Bounds on the spin states of two spin-3/2 ions bridged by a radical ligand

The cluster has seven orbitals and seven electrons, with model parameters in eV:
- ions A and B: orbitals d₁, d₂ and d₃ at ε = −8.1; U = 4, J = 0.6
- ligand L: orbital π at ε = −0.5; U = 3
Each atom has Σ εᵢnᵢ + U Σ nᵢ↑nᵢ↓, plus Kanamori's (U − 5J/2)nᵢnⱼ − 2J Sᵢ·Sⱼ + J(c†ᵢ↑c†ᵢ↓cⱼ↓cⱼ↑ + h.c.) for each pair of its orbitals. The hopping −t Σσ (c†ᵢσ cⱼσ + h.c.) has t = 0.3 for A(d₁)–L(π) and B(d₁)–L(π); t = 0.1 for A(d₁)–B(d₁).

E(S) is this finite model's lowest energy with total spin S, measured from −35.9 eV, the rounded minimum without hopping. Which spin is lowest, and how much of the Hilbert space does a proof need?

Bounds are rounded outwards (lower ones down, upper ones up, after a tiny safety margin that can shift even round values). Differences and percentages come from the printed numbers.

Write n(s) for an atom with n electrons and spin s. The atomic multiplets used below are
- A and B: 2(1) at −14; 2(0) at −12.8; 3(3/2) at −17.7; 3(1/2) at −15.9; 4(1) at −16.2; 4(0) at −15
- L: 0(0) at 0; 1(1/2) at −0.5; 2(0) at 2

Sort the states of spin S into classes by the multiplet on each atom, merging classes that differ by a symmetry of the bond pattern. If a state's parts have lengths xₖ, then ⟨H⟩ ≥ Σ fₖxₖ² − 2Σ τₖₗxₖxₗ, where fₖ is class k's atomic energy and τₖₗ, for l < k, is the norm of the hopping between two classes. So this comparison matrix's lowest eigenvalue bounds E(S) from below. H also conserves the parity of the electron count in each of {A(d₁), L(π), B(d₁)}, A(d₂), A(d₃), B(d₂) and B(d₃), so each parity sector can have its own matrix, and E(S) is at least the least of their bounds. Numerically a lowest state lies in (odd, odd, odd, odd, odd) for S = 1/2 and 5/2. There the matrix has 13 classes for S = 1/2 and five classes for S = 5/2. Hopping within a class lowers f by the amount shown.

class | A L B | f | τ to earlier rows, S = 1/2 | τ to earlier rows, S = 5/2 | x² at the bound, S = 5/2 | true weight
1 | 3(3/2) 1(1/2) 3(3/2) | 0 | – | – | 0.939 | 0.943
2 | 3(3/2) 1(1/2) 3(1/2) | 1.8 | – | – | 0.002 | 0.001
3 | 4(1) 0(0) 3(3/2) | 2 | 0.387 to 1, 0.245 to 2, 0.0333 within | 0.458 to 1, 0.245 to 2, 0.100 within | 0.052 | 0.051
4 | 3(1/2) 1(1/2) 3(1/2) | 3.6 | – | no such state | – | –
5 | 4(1) 0(0) 3(1/2) | 3.8 | 0.346 to 2, 0.0943 to 3, 0.300 to 4, 0.0333 within | no such state | – | –
6 | 4(0) 0(0) 3(1/2) | 5 | 0.520 to 4, 0.100 to 5, 0.100 within | no such state | – | –
7 | 4(1) 1(1/2) 2(1) | 5.2 | 0.163 to 1, 0.0943 to 2, 0.300 to 3, 0.115 to 4, 0.300 to 5 | 0.115 to 1, 0.163 to 2, 0.300 to 3 | 0.001 | 0.0003
8 | 3(3/2) 2(0) 2(1) | 6.2 | 0.387 to 1, 0.245 to 2, 0.300 to 7, 0.0333 within | 0.458 to 1, 0.245 to 2, 0.300 to 7, 0.100 within | 0.006 | 0.005
9 | 4(0) 1(1/2) 2(1) | 6.4 | 0.115 to 2, 0.0817 to 4, 0.300 to 6 | no such state | – | –
10 | 4(1) 1(1/2) 2(0) | 6.4 | 0.115 to 2, 0.0817 to 4, 0.300 to 5 | no such state | – | –
11 | 4(0) 1(1/2) 2(0) | 7.6 | 0.200 to 4, 0.300 to 6 | no such state | – | –
12 | 3(1/2) 2(0) 2(1) | 8 | 0.346 to 2, 0.300 to 4, 0.300 to 7, 0.0943 to 8, 0.300 to 9, 0.0333 within | no such state | – | –
13 | 3(1/2) 2(0) 2(0) | 9.2 | 0.520 to 4, 0.300 to 10, 0.300 to 11, 0.100 to 12, 0.100 within | no such state | – | –

With their entries unrounded, the matrices' lowest eigenvalues are at least −0.1101 and −0.1476. Next, keep all states below a cut in f. Alone they give an upper bound. Keeping their coupling to the rest, whose own block is replaced by floors from its comparison matrix, gives a lower bound. For S = 5/2 the cuts keep 2, 18, 42 and 48 of 48 states. The last row is a verified diagonalization, and the others took 4.7 s in all.

method | E(1/2) | E(3/2) | E(5/2) | E(7/2)
classes by charge alone | ≥ −0.191 | ≥ −0.193 | ≥ −0.189 | ≥ −0.001
classes by multiplet | ≥ −0.112 | ≥ −0.133 | ≥ −0.150 | ≥ −0.001
classes by multiplet and parity | ≥ −0.111 | ≥ −0.131 | ≥ −0.148 | ≥ −0.001
cut at 1 eV | [−0.111, 0.001] | [−0.131, 0.001] | [−0.148, 0.001] | [−0.001, 0.001]
cut at 3 eV | [−0.110, −0.074] | [−0.130, −0.090] | [−0.142, −0.106] | [−0.001, 0.001]
cut at 6 eV | [−0.103, −0.077] | [−0.122, −0.092] | [−0.141, −0.107] | [−0.001, 0.001]
cut at 10 eV | [−0.103, −0.102] | [−0.122, −0.121] | [−0.140, −0.139] | [−0.001, 0.001]
all states | [−0.1022, −0.1021] | [−0.1213, −0.1212] | [−0.1399, −0.1398] | [−0.0001, 0.0001]

For S = 5/2 the multiplet bound in the sector shown misses the last row's upper end by 0.0078 eV, or 5.6% of |E(5/2)|, which measures the gain from hopping. Making the true state's couplings between classes all negative changes nothing, so the slack comes from its parts not attaining the norms and floors. The ground state is a sextet, and the quartet is 18.5 to 18.7 meV higher. Given its upper bound, the rows down to classes by multiplet already exclude the other spins shown.

With every hopping scaled, the bound by multiplet and parity and a numerical eigenvector give these brackets.

factor | E(1/2) | E(3/2) | E(5/2) | E(7/2) | width/|E(5/2)|
0.25 | [−0.00662, −0.00645] | [−0.00783, −0.00762] | [−0.00899, −0.00874] | [−0.00001, 0.00001] | 2.9%
0.5 | [−0.0269, −0.0257] | [−0.0318, −0.0304] | [−0.0364, −0.0350] | [−0.00001, 0.00001] | 4.0%
1.5 | [−0.254, −0.226] | [−0.299, −0.268] | [−0.331, −0.308] | [−0.00001, 0.00001] | 7.5%
2 | [−0.459, −0.396] | [−0.543, −0.465] | [−0.578, −0.531] | [−0.00001, 0.00001] | 8.9%